Is there a complete gap above band 1 of a hexagonal lattice with plane group p3m1?

An atom in the infinite continuum has H = −∇² + V with

V = 0.5 [cos x + cos y + cos(x − y)] − 0.3 [cos 2x + cos 2y + cos(2x − 2y)] − 0.3 [sin 2x − sin 2y − sin(2x − 2y)].

The coordinates are the phases bᵢ·r of the cell's reciprocal basis, so ∇² = ∂x² + ∂x∂y + ∂y², with energies in units of ħ²b₁²/2m. Reciprocal vectors G = (h, j) have integer entries, and |G|² = h² + hj + j². Bound Δ = min E₂(k) − max E₁(k), over the whole Brillouin zone of the primitive cell.

Bounds are rounded outwards (lower ones down, upper ones up), and squared distances are rounded up. Percentages and bounds on Δ come from the printed numbers, unless marked “before rounding” or “by slope”.

Term by term V ≥ −(0.5×3 + 0.3×3 + 0.3×3) = −3.3, and subdividing the cell proves V ≥ v = −1.41. Treated as separate oscillators (uncertified), the wells give Δ ≈ 0.25.

well at (in units of π) | per primitive cell | V | curvatures κ | quanta √(2κ) | lowest level
(0, 1) | 3 | −1.40 | 1.55, 2.55 | 1.76, 2.26 | 0.61
(4/3, 2/3) | 1 | −1.08 | 1.03, 1.03 | 1.44, 1.44 | 0.36
(0, 0) | 1 | 0.60 | 1.05, 1.05 | 1.45, 1.45 | 2.05

Symmetry and time reversal leave 1/12 of the zone, a triangle with corners Γ = (0, 0), M = (1/2, 0) and K = (1/3, 1/3), where |k|² ≤ 1/3. Plane waves up to a cutoff give upper bounds. On the rest H(k) ≥ d(G) = (|G| − |k|max)² − 1.41. If every d exceeds 0.5, subtracting Σ V|G⟩⟨G|V/(d − 0.5) over them (Schur) gives a lower matrix, whose levels below 0.5 are lower bounds at every k. Where a coarse search puts the edges, the two matrices give:

G² up to | waves | least d | E₁ at K | E₂ at K
3 | 13 | (√4 − 0.577)² − 1.41 ≈ 0.6 | [−3.5211, −0.0710] | [−0.6845, 0.0044]
4 | 19 | (√7 − 0.577)² − 1.41 ≈ 2.9 | [−0.1625, −0.1165] | [−0.0712, −0.0317]
13 | 55 | (√16 − 0.577)² − 1.41 ≈ 10.3 | [−0.13675, −0.13659] | [−0.05121, −0.05107]
27 | 97 | (√28 − 0.577)² − 1.41 ≈ 20.8 | [−0.1367079, −0.1367071] | [−0.0511779, −0.0511776]

With 97 waves, the symmetry points and corners show that Δ ≤ −0.0511 + 0.1368 = 0.0857:

k | levels for V = 0 | E₁ | E₂
Γ | 0, 1 (×6) | [−0.3150, −0.3149] | [0.4380, 0.4381]
M | 1/4 (×2) | [−0.1823, −0.1822] | [0.0005, 0.0006]
K | 1/3 (×3) | [−0.1368, −0.1367] | [−0.0512, −0.0511]

In between, use that H(k) − |k|² is affine in k. Cut the domain into six cells and freeze the lowest state of each centre. Its energy is at least E₁ and convex in k, so the corners prove E₁ ≤ −0.1110:

corners | top Ritz value there
Γ, M, (1/6, 1/6) | −0.2948, −0.1149, −0.2501
(1/6, 1/6), (1/3, 1/12), (1/4, 1/4) | −0.2485, −0.2093, −0.1807
(1/4, 1/4), (1/3, 1/12), (1/3, 5/24) | −0.1824, −0.2094, −0.1657
(1/4, 1/4), (1/3, 5/24), K | −0.1777, −0.1664, −0.1146
(1/3, 1/12), (5/12, 1/6), K | −0.1929, −0.1586, −0.1110
(1/3, 1/12), M, (5/12, 1/6) | −0.1954, −0.1747, −0.1582

For E₂, cut the domain afresh, and in each cell add to the lower matrix a large multiple of the projector on the centre's lowest state. That has rank one, so the least eigenvalue μ is still at most E₂. For any point c, μ − |k − c|² is concave in k, so its least value at the corners bounds the whole cell. With rounded entries this gives E₂ ≥ −0.0698:

corners | μ there | c | squared distance to c | least difference
Γ, M, (1/6, 1/6) | 0.4361, −0.0499, 0.1387 | M | 0.2500, 0, 0.0834 | −0.0499
(1/6, 1/6), (1/3, 1/12), (1/4, 1/4) | 0.1379, 0.0507, 0.0107 | (1/4, 1/4) | 0.0209, 0.0209, 0 | 0.0107
(1/4, 1/4), (1/3, 1/12), (1/3, 5/24) | 0.0100, 0.0521, −0.0136 | (1/3, 5/24) | 0.0053, 0.0157, 0 | −0.0136
(1/4, 1/4), (1/3, 5/24), K | 0.0076, −0.0135, −0.0661 | K | 0.0209, 0.0157, 0 | −0.0661
(1/3, 1/12), (5/12, 1/6), K | 0.0400, −0.0240, −0.0698 | K | 0.0625, 0.0209, 0 | −0.0698
(1/3, 1/12), M, (5/12, 1/6) | 0.0385, −0.0054, −0.0228 | (0.42, 0.15) | 0.0178, 0.0169, 0.0003 | −0.0231

Conversely, E₁ ≥ −0.13670785 at K and E₂ ≤ −0.05117765 there too, so Δ ≤ 0.08553020. The slack is the distance to that, as a share of its size. Now bisect the worst cell repeatedly, each half keeping its parent's bound if that is better. Here the corner values and distances aren't rounded. For comparison, the last column uses only that √(E + 1.41) has slope at most 1 in k, with at least as many cells.

cells | max E₁ ≤ | min E₂ ≥ | Δ ≥ | slack | time | Δ ≥, by slope
1 + 1 | −0.0651 | −0.0871 | −0.0220 | 126% | 19 ms | −1.2917
6 + 6 | −0.1110 | −0.0698 | 0.0412 | 52% | 0.2 s | −0.4774
24 + 24 | −0.13645 | −0.05128 | 0.08517 | 0.42% | 0.6 s | −0.1128
100 + 100 | −0.13670719 | −0.05117788 | 0.08552931 | 0.0010% | 2.7 s | 0.0277

So 0.08552931 ≤ Δ ≤ 0.08553020, and the gap is complete. Before rounding, the cutoff's uncertainty in the two levels behind the upper bound makes up nearly all of this interval. Discarding the cells whose bounds rule them out puts the maximum within 0.0012 of K and the minimum within 0.00057 of K, up to symmetry. The oscillator estimate is about 2.9 times the gap.

The same proof at other depths gives:

V scaled by | max E₁ | min E₂ | Δ
0.25 | [0.2530, 0.2533] | [0.2606, 0.2607] | [0.0073, 0.0077]
0.5 | [0.1432, 0.1434] | [0.1705, 0.1706] | [0.0271, 0.0274]
0.75 | [0.0115, 0.0116] | [0.0661, 0.0662] | [0.0545, 0.0547]
1 | [−0.13670785, −0.13670719] | [−0.05117788, −0.05117765] | [0.08552931, 0.08553020]